The saturation field of a spin-½ Heisenberg strip with four sites and one pentagon per cell

Each cell n ∈ ℤ has spins aₙ, bₙ, cₙ and dₙ of length ½ (ħ = 1), and

H = H₀ − h Sᶻ_total, with H₀ = Σₙ [aₙ·bₙ + dₙ·aₙ₊₁ + aₙ·aₙ₊₁ + bₙ·cₙ + cₙ·dₙ].

Bracket h_sat, the least h at which the polarized state is a ground state.

Upper bounds are rounded up.

The polarized state has ⟨H₀⟩ = 1.25 per cell. A magnon (one spin lowered by a step) of momentum k costs an eigenvalue of h + T, where the Hermitian matrix T has

T_aa = −2 + cos k, T_bb = −1, T_cc = −1, T_dd = −1, T_ab = 0.5, T_ac = 0, T_ad = 0.5 e^(−ik), T_bc = 0.5, T_bd = 0, T_cd = 0.5.

With u = cos k, det(h + T) = h⁴ + uh³ − 5h³ − 3uh² + 8h² + 2.5uh − 4.5h − 0.625u + 0.625. This is h(h − 2)(h − 1)² at k = 0 and (h² − 4h + 2.5)(h² − 2h + 0.5) at k = π. Over all k, the largest root in h occurs at k = π. Below it a magnon lowers the energy, so h_sat ≥ h₁ = (4 + √6)/2 ≈ 3.22474.

For each spin let ν = ½ − Sᶻ and β = S⁺. Then, summing the quadratic form over sites, H = const + β†(h + T)β + V, with

V = Σₙ [ν(aₙ)ν(bₙ) + ν(dₙ)ν(aₙ₊₁) + ν(aₙ)ν(aₙ₊₁) + ν(bₙ)ν(cₙ) + ν(cₙ)ν(dₙ)].

Every part is nonnegative at h₁, so h_sat = h₁ exactly.

For comparison, H is the sum of the translates of

K = a₁·b₁ + d₁·a₂ + a₁·a₂ + b₁·c₁ + c₁·d₁ − h[(1/2) (aᶻ₁ + aᶻ₂) + bᶻ₁ + cᶻ₁ + dᶻ₁],

whose polarized state lies below all its states with 1, 2, 3 and 4 magnons beyond h ≈ 3.224745, 2.062, 1.397 and 0.597 respectively (no larger number needs more than the highest of these), so h_sat ≤ 3.22475.

With coupling g on cₙ·dₙ, the cluster d₁…b₃ confirms each h₁ as h_sat to 0.00001:

g | h₁ | reached at
−1 | 3.2037 | k = π
0.25 | 3.2128 | k = π
0.5 | 3.2159 | k = π
1.5 | 3.2408 | k = π
2 | 3.2771 | k = π
3 | 3.6929 | k = π